Magnetization steps of spins 1/2 on a tetrahedron inside an eight-membered ring

All 12 sites have spin s = 1/2. H = Σ J Sᵢ·Sⱼ over 26 bonds:
J = 2 on the path 5–6–…–12, 1–2, 1–3, 1–4, 1–5, 2–3, 2–4, 2–7, 3–4, 3–9, 4–11, 5–12
J = 1 on 1–6, 1–12, 2–6, 2–8, 3–8, 3–10, 4–10, 4–12
Bound the lowest energy E(S) of each total spin. With M the total Sᶻ, which M are provably the ground state's in H − hM?

Bounds on E(S) are rounded outwards (lower ones down, upper ones up), and the largest ε is rounded up. Gaps, steps and percentages come from the printed numbers.

The polarized state has E(6) = 18×0.5 + 8×0.25 = 11. A magnon Σ uᵢS⁻ᵢ lowers this by ε if εuᵢ = Σⱼ J sⱼ(uᵢ − uⱼ). Here Σⱼ J sⱼ is 5 on {1,2,3,4} and 3 on {5…12}, which leads to ε(ε − 3)²(ε − 5)(ε² − 9ε + 17)(ε³ − 12ε² + (83/2)ε − 71/2)² = 0. The largest ε is the top root of ε³ − 12ε² + (83/2)ε − 71/2, just under 6.3296 (2-fold). Magnons are bosons whose hard cores and SᶻSᶻ repulsion (J > 0) only raise the energy, so E(6 − k) ≥ 11 − 6.3296k, and ε is the saturation field.

For S = 2, split H − 2M into solvable pieces and their symmetry images, whose minima add up to a lower bound. S(A) sums the spins on the sites A, and a ⊗ b → c gives the sizes of two spins and of their sum. M′ is a piece's own M:
  S₅·S₆ − M′ is least at 1/2 ⊗ 1/2 → 0: −0.75 − 1×0 = −0.75; likewise S₅·S₁₂, S₆·S₇, S₇·S₈, S₈·S₉, S₉·S₁₀, S₁₀·S₁₁ and S₁₁·S₁₂
  0.5 S(1,5,6)² is least at spin 1/2: 0.5×0.75 = 0.375 [8 images]
  S(1,2,3,4)² − 2M′ is least at spin 0: 0 − 2×0 = 0
Bonds in several pieces get their full J: 2×1 = 2 on 1–5, 5–6 (and bonds equivalent by symmetry). The pieces' fields total 2 on 1, 2, 3, 4; 2×1 = 2 on 5…12. Subtract the squares' s(s+1) terms, 12. The sum is −8×0.75 + 8×0.375 − 12 = −15, so at M = S, E(S) ≥ −15 + 2S.

A moment bound minimizes ⟨H⟩ requiring only ⟨O†O⟩ ≥ 0 for spin polynomials O of a given degree (at degree 3, scalars and vectors on connected sites), and that S² acts as S(S+1) in the moments used. From degree 2 it also uses two facts about a sector's lowest state: ⟨[H, Sᵢ·Sⱼ×Sₖ]⟩ = 0, and ⟨[O, [H, O]]⟩ ≥ 0 for O = Σ c Sᵢ·Sⱼ. At S = 2 the sizes are 13 (<0.1 s), 225 (0.3 s) and 1185 (2 s) moments. Certified bounds on E(S), with the pieces retuned for each S:
S | multiplets | magnons ≥ | pieces ≥ | degree 1 ≥ | degree 2 ≥ | degree 3 ≥ | trial ≤
5 | 11 | 4.670 | 4.000 | −3.167 | 4.583 | 4.670 | 4.671
4 | 54 | −1.660 | −1.000 | −7.612 | −0.624 | −0.275 | −0.149
3 | 154 | −7.989 | −6.000 | −11.167 | −5.014 | −4.733 | −4.428
2 | 275 | −14.319 | −11.000 | −13.834 | −8.253 | −7.986 | −7.672
1 | 297 | −20.648 | −13.000 | −15.612 | −10.210 | −9.928 | −9.769
0 | 132 | −26.978 | −13.000 | −16.392 | −10.965 | −10.822 | −10.811

Relative to the spectrum's width, about 11 + 10.811 = 21.811, the worst gaps to the trial energies are 74% for magnons (at S = 0), 15% for pieces (at S = 2), 36% for degree 1 (at S = 5), 2.7% for degree 2 (at S = 3) and 1.4% for degree 3 (at S = 2).

M = S is lowest wherever its trial energy − hS is below the lower bound − hS′ of every other spin S′. That proves these steps below saturation:
  M = 0 between h = 0 and −9.928 + 10.811 = 0.883
  M = 1 between h = −9.769 + 10.822 = 1.053 and −7.986 + 9.769 = 1.783
  M = 2 between h = −7.672 + 9.928 = 2.256 and −4.733 + 7.672 = 2.939
  M = 3 between h = −4.428 + 7.986 = 3.558 and −0.275 + 4.428 = 4.153
  M = 4 between h = −0.149 + 4.733 = 4.584 and 4.67 + 0.149 = 4.819
  M = 5 between h = 4.671 + 0.275 = 4.946 and 11 − 4.671 = 6.329
The widest of these, at 5/6 of the full M, spans 22% of the saturation field.